Blume–Emery–Griffiths model on the pyrochlore lattice, with J₁, J₂, J₃, K₁ and D

The infinite pyrochlore lattice has sites (0,0,0), (1,1,0), (1,0,1), (0,1,1), repeated with periods (2,2,0), (2,0,2) and (0,2,2), with metric R² = x² + y² + z². Each site has a spin S = 0 or ±1, and H = Σ J SᵢSⱼ + Σ K Sᵢ²Sⱼ² + Σ D Sᵢ², counting each pair once, with couplings labelled by symmetry class.

class | R² | example | pairs per site
1 | 2 | (0,0,0) to (1,1,0) | 3
2 | 6 | (0,0,0) to (2,−1,1) | 6
3 | 8 | (0,0,0) to (−2,2,0), no site at its midpoint | 3

Bound the ground-state energy per site, E₀, for (J₁, J₂, J₃, K₁, D) = (4, −1, 1, 1, −1), (5, 1, 1, 1, −2), (−3, 2, 1, −1, 8), (8, −6, 9, 7, 1), (−12, 4, −1, 8, 9), (10, 1, 3, 5, 1) and (−5, −2, −1, 3, 3).

With spatial averages Q = ⟨S²⟩, C = ⟨SᵢSⱼ⟩ and X = ⟨Sᵢ²Sⱼ²⟩, the energy per site is E = 3J₁C₁ + 6J₂C₂ + 3J₃C₃ + 3K₁X₁ + DQ. An inequality that holds in every state of a small cluster can be averaged over all the cluster's symmetry images. That makes it a linear constraint on these moments in any configuration, periodic or not. Below, a, b, c, … are the values on a cluster's sites, in order, and brackets give the classes of their pairs. Each step adds a constraint that the last optimum violates, and minimizes E again. The steps were picked from a wider search, with the final certificate known.

For (4, −1, 1, 1, −1), E = −Q + 12C₁ − 6C₂ + 3C₃ + 3X₁. Term by term, E ≥ −22 at the moments (Q, C₁, C₂, C₃, X₁) = (1, −1, 1, −1, 0).
On the pair a (0,0,0), b (1,1,0) [in class 1], ab + a²b² ≥ 0 in all 3² states, so L₁ = C₁ + X₁ ≥ 0. It was −1 at the last optimum; now linear programming gives E ≥ −19 at (1, −1, 1, −1, 1).
On the triangle a (0,0,0), b (1,1,0), c (2,−1,1) [ab in class 1; ac, bc in 2], the integer N = a+b−2c has ⟨N⟩ = 0 and ⟨N²⟩ = 6Q + 2C₁ − 8C₂, so N(N−1) ≥ 0 gives L₂ = 3Q + C₁ − 4C₂ ≥ 0. It was −2; now E ≥ −16 at (1, −1, 1/2, −1, 1).
On (0,0,0), (1,1,0), (1,0,1) [all pairs in class 1], 2a² + 2b² + 2c² + 3ab + 3ac + 3bc − a²b² − a²c² − b²c² ≥ 0 in all 3³ states, so L₃ = 2Q + 3C₁ − X₁ ≥ 0. It was −2; now E ≥ −49/4 at (1, −1/2, 5/8, −1, 1/2).
On the sites of L₁, −a² − b² + a²b² ≥ −1 in all 3² states, so L₄ = 1 − 2Q + X₁ ≥ 0. It was −1/2; now E ≥ −55/6 at (2/3, −1/3, 5/12, −1, 1/3).
On (2,2,0), (0,1,1), (2,0,2) [ab, bc in 2; ac in 3], −ab + ac − bc ≥ −1 in all 3³ states, so L₅ = 1 − 2C₂ + C₃ ≥ 0. It was −5/6; now E ≥ −20/3 at (2/3, −1/3, 5/12, −1/6, 1/3).
On the regular tetrahedron a (0,0,0), b (1,1,0), c (1,0,1), d (0,1,1), add these lines, whose means follow the arrows:
  a² + b² + c² + d² → 4Q
  2(ab + ac + ad + bc + bd + cd) → 12C₁
Over 3⁴ states the least sum is 0, so L₆ = Q + 3C₁ ≥ 0. It was −1/3; now E ≥ −27/5 at (3/5, −1/5, 2/5, −1/5, 1/5).
On the sites of L₆, add:
  −2(a² + b² + c² + d²) → −8Q
  ab + ac + ad + bc + bd + cd → 6C₁
  a²b² + a²c² + a²d² + b²c² + b²d² + c²d² → 6X₁
Over 3⁴ states the least sum is −4, so L₇ = 2 − 4Q + 3C₁ + 3X₁ ≥ 0. It was −2/5; now E ≥ −5 at (1, −1/3, 2/3, 1/3, 1).
The certificate is E + 5 = 3L₅ + 3L₆ + L₇, in which no term is negative. From above, a search of periodic cells suggests S = −1 where 2x + y ≡ 0, 1 mod 4; otherwise S = +1 (8-site cell). Per cell SᵢSⱼ sums to −8 over 24, 16 over 48 and −8 over 24 pairs, and the moments are (1, −1/3, 1/3, −1/3, 1), so E₀ = −5.
Relative to the ordering energy (a uniformly random configuration’s energy minus this one’s), 2/3 + 5 = 17/3, the gap went 300%, 247%, 194%, 128%, 74%, 29%, 7.1%, 0, and dropping one constraint reopens it to 71% (L₅), 13% (L₆) or 7.1% (L₇). The simpler choice of S = 0 everywhere has moments (0, 0, 0, 0, 0), so the certificate's nonzero terms are L₅ = 1 and L₇ = 2, and it lies 3·1 + 2 = 5 above the lower bound.

For (5, 1, 1, 1, −2), E = −2Q + 15C₁ + 6C₂ + 3C₃ + 3X₁. With L₁ to L₇, E ≥ −13 at (1, −1/3, −1, −1, 1).
On (2,2,0), (1,0,1), (3,1,2) [all pairs in class 2], ab + ac + bc ≥ −1 in all 3³ states, so L₈ = 1 + 3C₂ ≥ 0. It was −2; now E ≥ −9 at (1, −1/3, −1/3, −1, 1).
On (0,0,0), (−2,2,0), (−2,0,2) [all pairs in class 3], ab + ac + bc ≥ −1 in all 3³ states, so L₉ = 1 + 3C₃ ≥ 0. It was −2; now E ≥ −7 at (1, −1/3, −1/3, −1/3, 1).
On a (1,1,0), b (2,2,0), c (1,0,1), d (0,1,1), e (2,0,2), add:
  a² + b² + c² + e² → 4Q
  ab + ac + ad + cd + ce → 5C₁
  ae + bc + bd + de → 4C₂
  be → C₃
  −(a²b² + c²e²) → −2X₁
Over 3⁵ states the least sum is 0, so L₁₀ = 4Q + 5C₁ + 4C₂ + C₃ − 2X₁ ≥ 0. It was −4/3; now E ≥ −5 at (1, −1/3, 0, −1/3, 1).
The certificate is E + 5 = (3/2)L₄ + L₆ + (3/2)L₇ + (1/2)L₉ + (3/2)L₁₀. Take S = −1 at (0,0,0), (2,2,0), (1,5,0), (0,1,1), (3,2,1), (1,4,1), (1,3,2), (0,3,3); otherwise S = +1, with periods (2,0,2), (2,4,−2), (−2,4,2) (16-site cell). Per cell SᵢSⱼ sums to −16 over 48, 0 over 96 and −16 over 48 pairs, which matches the optimum, so E₀ = −5.
Relative to the ordering energy, 5, the gap went 160%, 80%, 40%, 0, and dropping one constraint reopens it to 12% (L₇), 16% (L₉) or 40% (L₁₀). Dropping just L₄ or L₆ costs nothing. For general couplings the multipliers are (6J₁ − 9J₂ − 30K₁ − 6D)/2 on L₄, 2J₁ − 5J₂ − 6K₁ − D on L₆, (5J₂ + 12K₁ + 2D − 2J₁)/2 on L₇, (2J₃ − J₂)/2 on L₉ and 3J₂/2 on L₁₀. Varying D alone, the proof holds for −7/2 ≤ D ≤ −3/2.

For (−3, 2, 1, −1, 8), E = 8Q − 9C₁ + 12C₂ + 3C₃ − 3X₁. With L₁ to L₁₀, E ≥ −17 at (0, 1, −1/3, −1/3, 1).
On the sites of L₁, (a−b)(a−b−1) ≥ 0 gives L₁₁ = Q − C₁ ≥ 0. It was −1; now E ≥ −9 at (1, 1, −1/3, −1/3, 1).
On (−1,−1,0), (0,0,0), (1,0,1) [ab, bc in 1; ac in 2], (2b−a−c)(2b−a−c−1) ≥ 0 gives L₁₂ = 3Q − 4C₁ + C₂ ≥ 0. It was −4/3; now E ≥ −613/93 at (49/93, 29/93, −1/3, −1/3, 1).
On the sites of L₁, a² + b² − 2a²b² ≥ 0 in all 3² states, so L₁₃ = Q − X₁ ≥ 0. It was −44/93; now E ≥ −6 at (1, 2/3, −1/3, −1/3, 1).
On the regular hexagon a (1,1,0), b (2,2,0), c (1,0,1), d (3,2,1), e (2,0,2), f (3,1,2) [ab, ac, bd, ce, df, ef in 1; ad, ae, bc, bf, cf, de in 2; af, be, cd in 3], N = a−b−c+d+e−f has ⟨N⟩ = 0 and ⟨N²⟩ = 6Q − 12C₁ + 12C₂ − 6C₃, so N(N−1) ≥ 0 gives L₁₄ = Q − 2C₁ + 2C₂ − C₃ ≥ 0. It was −2/3; now E ≥ −29/9 at (5/9, 1/9, −1/3, −1/3, 5/9).
On the tetrahedron a (1,1,0), b (2,2,0), c (0,1,1), d (2,0,2) [ab, ac in 1; bc, cd in 2; bd in 3], a² + b² + c² + bc + bd + cd − a²b² − a²c² ≥ 0 in all 3⁴ states, so L₁₅ = 3Q + 2C₂ + C₃ − 2X₁ ≥ 0. It was −4/9; now E ≥ −3 at (1, 1/3, −1/3, −1/3, 1).
The certificate is E + 3 = (2/3)L₈ + (7/3)L₉ + 2L₁₃ + (9/2)L₁₄ + (1/2)L₁₅. Take S = −1 where y ≡ 0, 3 mod 4; otherwise S = +1 (8-site cell). Per cell SᵢSⱼ sums to 8 over 24, −16 over 48 and −8 over 24 pairs, which matches the optimum, so E₀ = −3.
Relative to the ordering energy, 4 + 3 = 7, the gap went 200%, 86%, 51%, 43%, 3.2%, 0, and dropping one constraint reopens it to 33% (L₉), 43% (L₁₄) or 3.2% (L₁₅). Dropping just L₈ or L₁₃ costs nothing. For general couplings the multipliers are (6J₂ − 6K₁ − 2D)/3 on L₈, (3J₃ − 3J₁ − 3K₁ − D)/3 on L₉, −3J₁ − 9K₁ − 2D on L₁₃, −3J₁/2 on L₁₄ and (3J₁ + 6K₁ + 2D)/2 on L₁₅. Varying J₂ alone, the proof holds for J₂ ≥ 5/3.

For (8, −6, 9, 7, 1), E = Q + 24C₁ − 36C₂ + 27C₃ + 21X₁. With L₁ to L₁₅, E ≥ −21 at (1/2, −1/6, 1/3, −1/3, 1/6).
On a (1,1,0), b (2,2,0), c (1,0,1), d (0,1,1), e (2,0,2), f (0,2,2) [ab, ac, ad, cd, ce, df in 1; ae, af, bc, bd, cf, de in 2; be, bf, ef in 3], N = a−b+c+d−e−f has ⟨N⟩ = 0 and ⟨N²⟩ = 6Q − 12C₂ + 6C₃, so N(N−1) ≥ 0 gives L₁₆ = Q − 2C₂ + C₃ ≥ 0. It was −1/2; now E ≥ −12 at (1/2, −1/6, 1/12, −1/3, 1/6).
On a (1,1,0), b (2,2,0), c (1,0,1), d (0,1,1), e (2,0,2), f (0,2,2), add:
  2(b² + e² + f²) → 6Q
  ac + ad + cd − 2(ab + ce + df) → −3C₁
  −2(ae + af + bc + bd + cf + de) → −12C₂
  4(be + bf + ef) → 12C₃
  a²c² + a²d² + c²d² → 3X₁
Over 3⁶ states the least sum is 0, so L₁₇ = 2Q − C₁ − 4C₂ + 4C₃ + X₁ ≥ 0. It was −1/3; now E ≥ −21/2 at (1/2, −1/6, 1/6, −1/6, 1/6).
The certificate is E + 21/2 = (3/4)L₁ + 4L₆ + (21/4)L₇ + 9L₁₆ + (9/2)L₁₇. Take S = −1 where x + z ≡ 0 mod 4; S = +1 for 2; otherwise S = 0 (8-site cell). Per cell SᵢSⱼ sums to −4 over 24, 8 over 48 and −4 over 24 pairs, which matches the optimum, so E₀ = −21/2.
Relative to the ordering energy, 10 + 21/2 = 41/2, the gap went 51%, 7.3%, 0, and dropping one constraint reopens it to 0.49% (L₁), 4.9% (L₆), 10% (L₇), 12% (L₁₆) or 7.3% (L₁₇). As Q = 1/2 + (3/4)L₁ − (1/4)L₇, any configuration within ε of E₀ has 1/2 − (1/21)ε ≤ Q ≤ 1/2 + ε.

For (−12, 4, −1, 8, 9), E = 9Q − 36C₁ + 24C₂ − 3C₃ + 24X₁. With L₁ to L₁₇, E ≥ −77/10 at (1/2, 4/15, −3/20, −1/3, 0).
On the sites of L₁, −ab + a²b² ≥ 0 in all 3² states, so L₁₈ = −C₁ + X₁ ≥ 0. It was −4/15; now E ≥ −42/11 at (13/33, 1/33, −1/3, −1/3, 1/33).
On a (1,1,0), b (2,2,0), c (1,0,1), d (0,1,1), e (3,2,1), f (2,0,2), g (3,1,2), k (0,2,2), add:
  2k² + a² + b² + c² + f² → 6Q
  2ac − (ab + be + cf + fg) − 3(ad + cd + dk) → −11C₁
  4(ak + ck) + 3(ae + cg) + 2(af + bc) + bg + ef → 20C₂
  2(bk + fk) + ag + ce → 6C₃
  2(a²c² + e²g²) + a²b² + a²d² + c²d² + c²f² + d²k² → 9X₁
  2(ek + gk) − 2(de + dg) → 0, in a further class 4, with R² = 10
Over 3⁸ states the least sum is −2, so L₁₉ = 2 + 6Q − 11C₁ + 20C₂ + 6C₃ + 9X₁ ≥ 0. It was −48/11; now E ≥ −3/2 at (1/2, 0, −1/4, 0, 0).
On the sites of L₁₉, add:
  b² + f² + k² − d² → 2Q
  −(ab + ac + be + cf + eg + fg) → −6C₁
  2(af + bc) + ae + ak + bg + cg + ck + ef → 10C₂
  2(bk + fk) − (ag + ce) → 2C₃
  a²b² + a²c² + a²d² + c²d² + c²f² + d²k² + e²g² → 7X₁
Over 3⁸ states the least sum is −1, so L₂₀ = 1 + 2Q − 6C₁ + 10C₂ + 2C₃ + 7X₁ ≥ 0. It was −1/2; now E ≥ −6/5 at (13/105, 1/105, −11/105, −11/105, 1/105).
The certificate is E + 6/5 = 6L₁₄ + (171/10)L₁₈ + (3/10)L₁₉ + (3/5)L₂₀. Take S = −1 where y ≡ 1 mod 4; S = +1 for 3; otherwise S = 0 (8-site cell). Per cell SᵢSⱼ sums to 4 over 24, −8 over 48 and −4 over 24 pairs, and the moments are (1/2, 1/6, −1/6, −1/6, 1/6), so −6/5 ≤ E₀ ≤ −1. The gap, (3/10)·(1/3) + (3/5)·(1/6) = 1/5, comes from L₁₉ = 1/3 and L₂₀ = 1/6. The search did not close it.
Relative to the ordering energy, 50/3 + 1 = 53/3, the gap went 38%, 16%, 2.8%, 1.1%, and dropping one constraint widens it to 51% (L₁₄), 33% (L₁₈), 2.5% (L₁₉) or 2.8% (L₂₀). The simpler choice of S = 0 everywhere has moments (0, 0, 0, 0, 0), so the certificate's nonzero terms are L₁₉ = 2 and L₂₀ = 1, and it lies (3/10)·2 + (3/5)·1 = 6/5 above the lower bound.

For (10, 1, 3, 5, 1), E = Q + 30C₁ + 6C₂ + 9C₃ + 15X₁. With L₁ to L₂₀, E ≥ −23/4 at (1/2, −1/6, −1/8, −1/3, 1/6).
On the sites of L₁₇, add:
  2(b² + e² + f²) → 6Q
  2(ab + ce + df) + ac + ad + cd → 9C₁
  2(ae + af + bc + bd + cf + de) → 12C₂
  4(be + bf + ef) → 12C₃
  a²c² + a²d² + c²d² → 3X₁
Over 3⁶ states the least sum is 0, so L₂₁ = 2Q + 3C₁ + 4C₂ + 4C₃ + X₁ ≥ 0. It was −7/6; now E ≥ −15/4 at (1/2, −1/6, 1/12, −1/4, 1/6).
On a (3,0,−1), b (3,−1,0), c (4,0,0), d (1,1,0), e (2,2,0), f (1,0,1), g (3,2,1), k (2,0,2), l (3,1,2), add:
  11(de + df + eg + fk + gl + kl) → 66C₁
  8(dg + dk + ef + el + fl + gk) → 48C₂
  18(dl + ek + fg) + 12(af + ag + bd + bl + ce + ck) → 126C₃
  9(d²e² + d²f² + e²g² + f²k² + g²l² + k²l²) + 8(a²b² + a²c² + b²c²) → 78X₁
Over 3⁹ states the least sum is −24, so L₂₂ = 4 + 11C₁ + 8C₂ + 21C₃ + 13X₁ ≥ 0. It was −1/4; now E ≥ −48/13 at (1/2, −1/6, 5/78, −3/13, 1/6).
The certificate is E + 48/13 = (177/26)L₁ + (58/13)L₆ + (18/13)L₇ + (27/26)L₂₁ + (3/13)L₂₂. Take S = −1 at (0,1,1), (1,4,1); S = +1 at (1,0,1), (0,5,1); otherwise S = 0, with periods (2,0,2), (0,2,2), (2,2,−4) (8-site cell). Per cell SᵢSⱼ sums to −4 over 24, 0 over 48 and −4 over 24 pairs, and the moments are (1/2, −1/6, 0, −1/6, 1/6), so −48/13 ≤ E₀ ≤ −7/2. The gap, (3/13)·(5/6) = 5/26, comes from L₂₂ = 5/6. The search did not close it.
Relative to the ordering energy, 22/3 + 7/2 = 65/6, the gap went 21%, 2.3%, 1.8%, and dropping one constraint widens it to 10% (L₁), 12% (L₆), 6.9% (L₇), 7.4% (L₂₁) or 2.3% (L₂₂). The simpler choice of S = 0 everywhere has moments (0, 0, 0, 0, 0), so the certificate's nonzero terms are L₇ = 2 and L₂₂ = 4, and it lies (18/13)·2 + (3/13)·4 = 48/13 above the lower bound.

For (−5, −2, −1, 3, 3), E = 3Q − 15C₁ − 12C₂ − 3C₃ + 9X₁. With L₁ to L₂₂, E ≥ −18 at (1, 1, 1, 1, 1).
The certificate is E + 18 = 3L₁₁ + 9L₁₈ + 3(1 − C₁) + 12(1 − C₂) + 3(1 − C₃). Take S = +1 everywhere. Per cell SᵢSⱼ sums to 12 over 12, 24 over 24 and 12 over 12 pairs, which matches the optimum, so E₀ = −18.
For general couplings the multipliers are D on L₁₁, 3K₁ on L₁₈, −3J₁ − 3K₁ − D on (1 − C₁), −6J₂ on (1 − C₂) and −3J₃ on (1 − C₃). Varying J₃ alone, the proof holds for J₃ ≤ 0.

The searches whose results were kept took 0.7 s.